Partition function of an Ising ferromagnet on a random cubic graph

Spins σ = ±1 on sites a to n have H = −ΣJσσ′ over 21 bonds.
J = 1: bf, ch, de, dj, ei, ek, gn, hj, hk, il, im, ln
J = 2: ac, bd, jm
J = 3: af, ag, bm, cg, fl, kn
Bound ln Z at kT = 4.

Bounds are rounded outwards (lower ones down, upper ones up), and the gaps between them come from the printed numbers.

As a trial state, keep only the tree af, ag, bd, bf, bm, cg, ch, de, fl, gn, im, jm, kn. Correlations multiply along it, with t₁ = tanh(1/4) = 0.2449, t₂ = tanh(1/2) = 0.4621 and t₃ = tanh(3/4) = 0.6351, so the other bonds' J⟨σσ⟩ are: ac via g, 2t₃²; dj via bm, t₂²t₃; ei via dbm, t₁²t₂t₃; ek via dbfagn, t₁³t₂t₃³; hj via cgafbm, t₁²t₂t₃⁴; hk via cgn, t₁²t₃²; il via mbf, t₁²t₃²; ln via fag, t₁t₃³. Gibbs–Bogoliubov adds (2t₃² + t₂²t₃ + t₁²t₂t₃ + 2t₁²t₃² + t₁t₃³ + t₁³t₂t₃³ + t₁²t₂t₃⁴)/T to 14 ln 2 + 6 ln cosh(3/4) + 2 ln cosh(1/2) + 5 ln cosh(1/4), so ln Z ≥ 11.917. Retuning the tree's correlations gives 12.013, with ag moving most, to 0.84.

If a random tree contains each bond with probability ρ, then H is the mean of tree models with couplings J/ρ, and convexity bounds ln Z from above. With the two trees
ac, af, bd, bm, cg, de, ek, fl, hk, im, jm, kn, ln
af, ag, bf, bm, cg, ch, dj, ei, fl, gn, hj, il, kn
equally likely, ln Z ≤ 14 ln 2 + (3/2) ln cosh(1) + 5 ln cosh(3/4) + (1/2) ln cosh(3/2) + 6 ln cosh(1/2) ≤ 12.795. Weighting all spanning trees by Π|J| makes ρ = |J| times the effective resistance: it runs from about 0.48 on dj to about 0.82 on af. The unrounded values give 12.877.

Any n sites can hold Σρ ≤ n − 1, and within that limit the best ρ evens out |J|/ρ. Taking the densest part each time, and then contracting it, gives ac, ag, cg, with Σ|J| = 8 for two tree bonds; then af, fl, with Σ|J| = 6 for two tree bonds; then bm, with Σ|J| = 3 for one tree bond; then kn, with Σ|J| = 3 for one tree bond; then bd, dj, jm, with Σ|J| = 5 for two tree bonds; then the rest, with Σ|J| = 11 for five tree bonds. So ln Z ≤ 14 ln 2 + 2 ln cosh(1) + 4 ln cosh(3/4) + 2 ln cosh(5/8) + 5 ln cosh(11/20) ≤ 12.694, whatever the signs.

Splitting Z by the relative signs of some spins merges them into one, which feels the sum of their fields. Each line bounds one branch's ln Z with its own best ρ, after any constant ΣJσσ′/T among the merged spins.
d = m: field 5b + e + i + 3j; 13 ln 2 + ln cosh(5/4) + 2 ln cosh(1) + 4 ln cosh(3/4) + 5 ln cosh(11/20) ≤ 12.2683
d = −m: field −b + e − i − j; 13 ln 2 + 2 ln cosh(1) + 3 ln cosh(3/4) + 2 ln cosh(1/2) + 5 ln cosh(9/20) ≤ 11.3836
d = m = e: field 5b + 2i + 3j + k; 1/4 + 12 ln 2 + ln cosh(5/4) + 2 ln cosh(1) + 4 ln cosh(3/4) + 4 ln cosh(5/8) ≤ 11.840
d = m = −e: field 5b + 3j − k; −1/4 + 12 ln 2 + ln cosh(5/4) + 2 ln cosh(1) + 4 ln cosh(3/4) + 3 ln cosh(7/12) + ln cosh(1/4) ≤ 11.119
d = −m = e: field −b − j + k; 1/4 + 12 ln 2 + 2 ln cosh(1) + 3 ln cosh(3/4) + 2 ln cosh(1/2) + 3 ln cosh(5/12) + ln cosh(1/4) ≤ 10.735
d = −m = −e: field −b − 2i − j − k; −1/4 + 12 ln 2 + 2 ln cosh(1) + 3 ln cosh(3/4) + 6 ln cosh(1/2) ≤ 10.431
The table sums Z over these branches and those of further splits, giving each its own retuned tree for the lower bound. The spins are picked greedily for the upper bound, in an untimed search. Gaps are relative to ln Z − 14 ln 2, which by enumeration is 2.539.
spins merged | ln Z ≥ | ln Z ≤ | gap | time
dm | 12.038 | 12.614 | 23% | 0.2 s
dme | 12.081 | 12.564 | 19% | 0.2 s
dmeh | 12.131 | 12.510 | 15% | 0.4 s
dmehj | 12.127 | 12.510 | 15% | 0.7 s
dmehjb | 12.140 | 12.523 | 15% | 1 s
dmehjba | 12.169 | 12.473 | 12% | 2 s
dmehjbac | 12.196 | 12.407 | 8.3% | 3 s

Of one ring of 3 bonds, none is frustrated; of one ring of 4 bonds, none is frustrated. Enumeration gives the levels −36 (×2), −30 (×6), −28 (×12), −26 (×26), … and ln Z = 12.243. Bethe's choice ρ = 1 gives 11.985, which the bounds already show to be too low. At other temperatures, without branching, ln Z is bounded as follows.
T | tree ≥ | exact | reweighted ≤
16 | 9.83 | 9.86 | 9.91
8 | 10.26 | 10.34 | 10.51
2 | 18.94 | 19.10 | 19.61
1 | 36.70 | 36.70 | 36.78